Bound states of a network with eight attractive vertices and two leads

The wires are AB, AK, AM, BC, CD, CE, EF, EG, FI, FL, GH, HJ, HK, IL, JM of length 1. Half-infinite leads start at A and F. A continuous ψ has the energy ∫ψ′² + Σαψ(vertex)², with α = −2 at B, K and L; α = −1 at C, G, I, J and M; α = 0 at A, D, E, F and H. Count the levels λ = −κ² below the continuum, and bound them.

Bounds on λ and κ are rounded outwards (lower ones down, upper ones up), and for the supersolution κ coth κℓ is rounded down and κ/sinh κℓ up. Percentages and factors come from the printed bounds, and are rounded up.

For given vertex values, named after the vertices, the least energy is approached with ψ linear on the wires and nearly constant on the leads:

3A² + 2C² + D² + 3E² + 3F² + G² + 3H² + I² + J² + M² − 2AB − 2AK − 2AM − 2BC − 2CD − 2CE − 2EF − 2EG − 2FI − 2FL − 2GH − 2HJ − 2HK − 2IL − 2JM
= (D − C)² + (C − B − E)² − (B + A + E)² + (G − E − H)² + (I − F − L)² − (L + 2F)² + 6(F − E/6)² + (11/6)(E + 6A/11 − 6H/11)² + (J − H − M)² + (38/11)(A + 3H/19 − 11K/38 − 11M/38)² + (7/19)(H − 16K/7 − 16M/7)² − (31/14)(K + M)².

With three negative squares, there are exactly three negative levels. Only twelve squares appear, so there is also a bounded solution at exactly zero energy.

Cutting every wire at its midpoint lowers all levels, and forcing ψ = 0 at a vertex's neighbours raises the lowest. Either way, each attractive vertex is left at the centre of a star, whose κ solves one equation.

vertex | cut star | pinned star
B, K, L | κ[2 tanh(κ/2)] = 2, κ ≤ 1.544 | unbound: Σ1/ℓ = 2 ≥ 2
C | κ[3 tanh(κ/2)] = 1, κ ≤ 0.84 | unbound: Σ1/ℓ = 3 ≥ 1
G, I, J, M | κ[2 tanh(κ/2)] = 1, κ ≤ 1.044 | unbound: Σ1/ℓ = 2 ≥ 1

So λ₁ ≥ −2.39. No pinned star binds, though the network does.

For given vertex values, the least energy plus κ²∫ψ² is a quadratic form. Its matrix Q has the diagonal α + κ×(leads) + Σκ coth κℓ and the off-diagonals −κ/sinh κℓ. At κ = 1.09, (κ coth κℓ, κ/sinh κℓ) is (1.367, 0.827) for ℓ = 1. Rounded down and applied to (6, 17, 9, 6, 10, 29, 8, 6, 64, 6, 14, 105, 6), Q gives

A: 5.191×6 − 0.827×(17 + 14 + 6) = 0.547
B: 0.734×17 − 0.827×(6 + 9) = 0.073
C: 3.101×9 − 0.827×(17 + 6 + 10) = 0.618
D: 1.367×6 − 0.827×9 = 0.759
E: 4.101×10 − 0.827×(9 + 29 + 8) = 2.968
F: 5.191×29 − 0.827×(10 + 64 + 105) = 2.506
G: 1.734×8 − 0.827×(10 + 6) = 0.64
H: 4.101×6 − 0.827×(8 + 6 + 14) = 1.45
I: 1.734×64 − 0.827×(29 + 105) = 0.158
J: 1.734×6 − 0.827×(6 + 6) = 0.48
K: 0.734×14 − 0.827×(6 + 6) = 0.352
L: 0.734×105 − 0.827×(29 + 64) = 0.159
M: 1.734×6 − 0.827×(6 + 6) = 0.48

Such a positive vector with no negative row (a supersolution) makes Q positive semidefinite, so λ₁ ≥ −1.1881. In general Q has one negative pivot for each level below −κ². Take the pivots from A to M.

At κ = 1.084 they are 5.18, 0.596, 1.94, 1.01, 3.62, 4.99, 1.53, 3.64, 1.59, 1.54, 0.321, 0.0020, 0.532, and at 1.083 the negative one is L's −0.00053, so −1.1751 ≤ λ₁ ≤ −1.1728.
At κ = 1.023 they are 5.00, 0.511, 1.58, 0.876, 3.30, 4.79, 1.43, 3.48, 1.50, 1.45, 0.153, −0.160, 0.0014, and at 1.022 the negative ones are L's −0.16 and M's −0.032, so −1.0466 ≤ λ₂ ≤ −1.0444.
At κ = 0.805 they are 4.43, 0.232, −0.873, 2.13, 4.15, 4.23, 1.21, 2.95, 1.22, 1.14, 0.074, −0.763, 0.0083, and at 0.804 the negative ones are C's −0.89, L's −0.77 and M's −0.032, so −0.6481 ≤ λ₃ ≤ −0.6464.

Against those upper bounds, κ² of the deepest cut stars overstates the binding energies by at most a factor of 2.1, a factor of 2.3 and a factor of 3.7, and the supersolution, with κ set just above the numerical ground state's, overstates the first by at most 1.4%.